An image state above a dielectric film in a pressing field

A film of thickness d = 50 and permittivity 2 lies on a substrate of permittivity 6, so v = (1/12)/z + (1/9)Σ (−1/6)ⁿ⁻¹/(z + 50n) over n ≥ 1. In atomic units H = −½ d²/dz² + V on the continuum z > 0, with a hard wall at 0 and V = −v + 0.0002z. Enclose E, the third level.

Bounds are rounded outwards (lower ones down, upper ones up), and coefficients so as to raise the parabola. Gaps and percentages come from the printed numbers.

Near 0, v ≈ (1/12)/z + 0.002055, and far out v ≈ (5/28)/z − (200/49)/z². Since V ≥ −(5/28)/z, the Coulomb level with two nodes, n = 3, gives E ≥ −(5/28)²/(2·3²) = −25/14112. V is concave in z², so it lies below the parabola 0.001079 + 0.000002503z² that touches at z = 49. Its frequency is ω = √0.000005006, so E ≤ 0.001079 + 5.5ω ≤ 0.013385.

Some values, each from the unrounded v:
z | z·v | V | parabola
1 | 0.0853 | −0.0851 | 0.00108
4 | 0.0909 | −0.0219 | 0.00112
10 | 0.100 | −0.00803 | 0.00133
20 | 0.112 | −0.00162 | 0.00208
30 | 0.121 | 0.00196 | 0.00333
40 | 0.128 | 0.00480 | 0.00508
70 | 0.141 | 0.0120 | 0.0133
100 | 0.149 | 0.0185 | 0.0261
200 | 0.161 | 0.0392 | 0.101

Temple's E ≥ ⟨H⟩ − variance/(ρ − ⟨H⟩) needs a floor ρ under all but three levels. Counting nodes in a staircase below V gives ρ = 0.01461.

Lehmann's and Ritz's bounds from z (1 + (α − 1/12)z)exp(−αz), with a geometric sequence of α chosen afresh in each row. The moments (uncertified) are Ritz's, and the variance is that of the mixture with the highest Temple bound. Gaps are relative to the last ⟨v⟩.
functions | first α | ratio | ⟨z⟩ | ⟨v⟩ | variance | lower | upper | gap/⟨v⟩ | seconds, given the α
3 | 0.046 | 1.5 | 54.3 | 0.00648 | 6.4e-6 | 0.0095 | 0.0123 | 0.63 | 0.03
4 | 0.1 | 1.2 | 47.8 | 0.00430 | 2.0e-6 | 0.01044 | 0.01098 | 0.12 | 0.02
5 | 0.06 | 1.3 | 47.3 | 0.00428 | 1.5e-6 | 0.01059 | 0.01092 | 0.074 | 0.03
7 | 0.09 | 1.2 | 44.6 | 0.00442 | 1.4e-7 | 0.010756 | 0.010780 | 0.0054 | 0.04
10 | 0.08 | 1.2 | 44.4 | 0.00443 | 9.2e-9 | 0.0107699 | 0.0107720 | 4.7e-4 | 0.05
14 | 0.08 | 1.2 | 44.4 | 0.00443 | 4.0e-9 | 0.01077145 | 0.01077185 | 9.0e-5 | 0.06
19 | 0.03 | 1.2 | 44.4 | 0.00443 | 1.6e-10 | 0.010771733 | 0.010771766 | 7.4e-6 | 0.09

So 0.010771733 ≤ E ≤ 0.010771766. Half of the variance comes from z < 81 with three functions, and from z < 95 with 19. Relative to ⟨v⟩, the earlier lower bound falls short of the best upper one by 283% (Coulomb).

Varying the pressing field:
the pressing field | parabola | lower | upper
0.00007 | 0.005964 | 0.0042398 | 0.0042399
0.00014 | 0.010235 | 0.0079788 | 0.0079790
0.0002 | 0.013385 | 0.0107717 | 0.0107718
0.00028 | 0.01717 | 0.0141451 | 0.0141453
0.00056 | 0.02836 | 0.0242139 | 0.0242145